Testing the largest local energy for a cubic-plus-quartic potential in three dimensions

(a) A particle in three dimensions has H = −∇² + V with V = r⁴/4 + 9r³ (ħ²/2m = 1). E₀ is its lowest energy with angular momentum ℓ = 1. Writing ψ = rYf(r), with Y a spherical harmonic, makes f a radial function in 5 dimensions, with ∇²f = f″ + 4f′/r and weight r⁴. Let φ > 0 stand for f and have −φ′/φ = W, where W = 4r² + r. Prove or refute the claim E₀ ≤ sup Hφ/φ.
(b) As in (a), with V = 2r⁴ + 9r³ and W = 2r² + 4r.
(c) As in (a), with V = 9r⁴ + 9r³ and W = 4r² + 4r.

Bounds are rounded outwards (lower ones down, upper ones up). Gaps and percentages come from the rounded numbers as printed.

(a) The local energy is U = Hφ/φ = V + div W − W², where div W = W′ + 4W/r. Here
  div W = 24r + 5 and W² = 16r⁴ + 8r³ + r²
  U = −63r⁴/4 + r³ − r² + 24r + 5
  287/16 − U = 63r⁴/4 − r³ + r² − 24r + 207/16 = (63/4)(r² − 2r/63 − 1/2)² + (2401/144)(r − 36/49)² + 61r²/1008 ≥ 0
so sup U ≤ 287/16 < 17.94. As φ = e^(−4r³/3 − r²/2) decays, its energy is an average of U, and the claim is true.

The other half of Barta's inequality, E₀ ≥ inf U, holds for any other W too, and needs no decay. With W = kr + b + a/r, U = r⁴/4 + 9r³ − k²r² − 2bkr − 2ak − b² + 5k + (4b − 2ab)/r + (3a − a²)/r², and inf U is largest near a = 0.354, b = −1.35 and k = 4.62. For W = 23r/5 − 7/5 + 2/(5r),
  div W = 23 − 28/(5r) + 6/(5r²) and W² = 529r²/25 − 322r/25 + 141/25 − 28/(25r) + 4/(25r²)
  U = r⁴/4 + 9r³ − 529r²/25 + 322r/25 + 434/25 − 112/(25r) + 26/(25r²)
  r²(U − 237/16) = r⁶/4 + 9r⁵ − 529r⁴/25 + 322r³/25 + 1019r²/400 − 112r/25 + 26/25 = (r − 1/2)²[(r − 9/10)²(r²/4 + 28027r/2916 + 6617/1296) + 1291r³/14580 + 43r²/2160] + 11r/1600 + 39/6400 ≥ 0
so E₀ ≥ 237/16 > 14.81.

Upper bound. The state f = e^(−a²r²/2) has ⟨rⁿ⁺²⟩/⟨rⁿ⟩ = (n + 5)/(2a²) and ⟨r⟩ = 8/(3√π·a), and kinetic energy 5a²/2. So ⟨H⟩ = 5a²/2 + 35/(16a⁴) + 72/(√π·a³), which has a minimum near a = 1.91, and a = 2 gives E₀ ≤ 10 + 35/256 + 9/√π = 2595/256 + 9/√π < 15.22.

So 14.81 ≤ E₀ ≤ 15.22, a gap of 2.7% of the height above the bottom of the well. Numerically (uncertified) E₀ ≈ 15.076. On the same scale the lower bound misses it by 1.8%, and the upper bounds 17.94 and 15.22 by 19% and 0.96%.

(b) Here
  div W = 12r + 20 and W² = 4r⁴ + 16r³ + 16r²
  U = −2r⁴ − 7r³ − 16r² + 12r + 20
  22 − U = 2r⁴ + 7r³ + 16r² − 12r + 2 = r(r − 1/4)²(2r + 8) + (159/8)(r − 50/159)² + 11/318 ≥ 0
so sup U ≤ 22. As φ = e^(−2r³/3 − 2r²) decays, its energy is an average of U, and the claim is true.

With W = br² + ar, U = (2 − b²)r⁴ + (9 − 2ab)r³ − a²r² + 6br + 5a, and inf U is largest near a = 3.16 and b = 0.809. For W = 4r²/5 + 16r/5,
  div W = 24r/5 + 16 and W² = 16r⁴/25 + 128r³/25 + 256r²/25
  U = 34r⁴/25 + 97r³/25 − 256r²/25 + 24r/5 + 16
  U − 251/16 = r(r − 11/12)²(34r/25 + 478/75) + (181/600)(r − 1)² + 259r/5400 + 13/1200 ≥ 0
so E₀ ≥ 251/16 > 15.687.

Upper bound. The state f = e^(−a²r²/2) has ⟨rⁿ⁺²⟩/⟨rⁿ⟩ = (n + 5)/(2a²) and ⟨r⟩ = 8/(3√π·a), and kinetic energy 5a²/2. So ⟨H⟩ = 5a²/2 + 35/(2a⁴) + 72/(√π·a³), which has a minimum near a = 1.99, and a = 2 gives E₀ ≤ 10 + 35/32 + 9/√π = 355/32 + 9/√π < 16.172.

So 15.687 ≤ E₀ ≤ 16.172, a gap of 3.0% of the height above the bottom of the well. Numerically (uncertified) E₀ ≈ 16.1143. On the same scale the lower bound misses it by 2.7%, and the upper bounds 22.000 and 16.172 by 37% and 0.36%.

(c) Here
  div W = 24r + 20 and W² = 16r⁴ + 32r³ + 16r²
  U = −7r⁴ − 23r³ − 16r² + 24r + 20
  77/3 − U = 7r⁴ + 23r³ + 16r² − 24r + 17/3 = (r − 2/5)²(7r² + 325r/12 + 425/12) + 91r³/60 + 113r²/100 ≥ 0
so sup U ≤ 77/3 < 25.67. As φ = e^(−4r³/3 − 2r²) decays, its energy is an average of U, and the claim is true.

With W = br² + ar, U = (9 − b²)r⁴ + (9 − 2ab)r³ − a²r² + 6br + 5a, and inf U is largest near a = 3.73 and b = 1.24. For W = 6r²/5 + 19r/5,
  div W = 36r/5 + 19 and W² = 36r⁴/25 + 228r³/25 + 361r²/25
  U = 189r⁴/25 − 3r³/25 − 361r²/25 + 36r/5 + 19
  U − 37/2 = (r − 5/6)²(189r²/25 + 312r/25 + 62/175) + (529/700)(r − 40/69)² ≥ 0
so E₀ ≥ 37/2 = 18.5.

Upper bound. The state f = e^(−a²r²/2) has ⟨rⁿ⁺²⟩/⟨rⁿ⟩ = (n + 5)/(2a²) and ⟨r⟩ = 8/(3√π·a), and kinetic energy 5a²/2. So ⟨H⟩ = 5a²/2 + 315/(4a⁴) + 72/(√π·a³), which has a minimum near a = 2.21, and a = 7/3 gives E₀ ≤ 245/18 + 3645/1372 + 1944/(343√π) < 19.47.

So 18.50 ≤ E₀ ≤ 19.47, a gap of 5.1% of the height above the bottom of the well. Numerically (uncertified) E₀ ≈ 19.170. On the same scale the lower bound misses it by 3.5%, and the upper bounds 25.67 and 19.47 by 34% and 1.6%.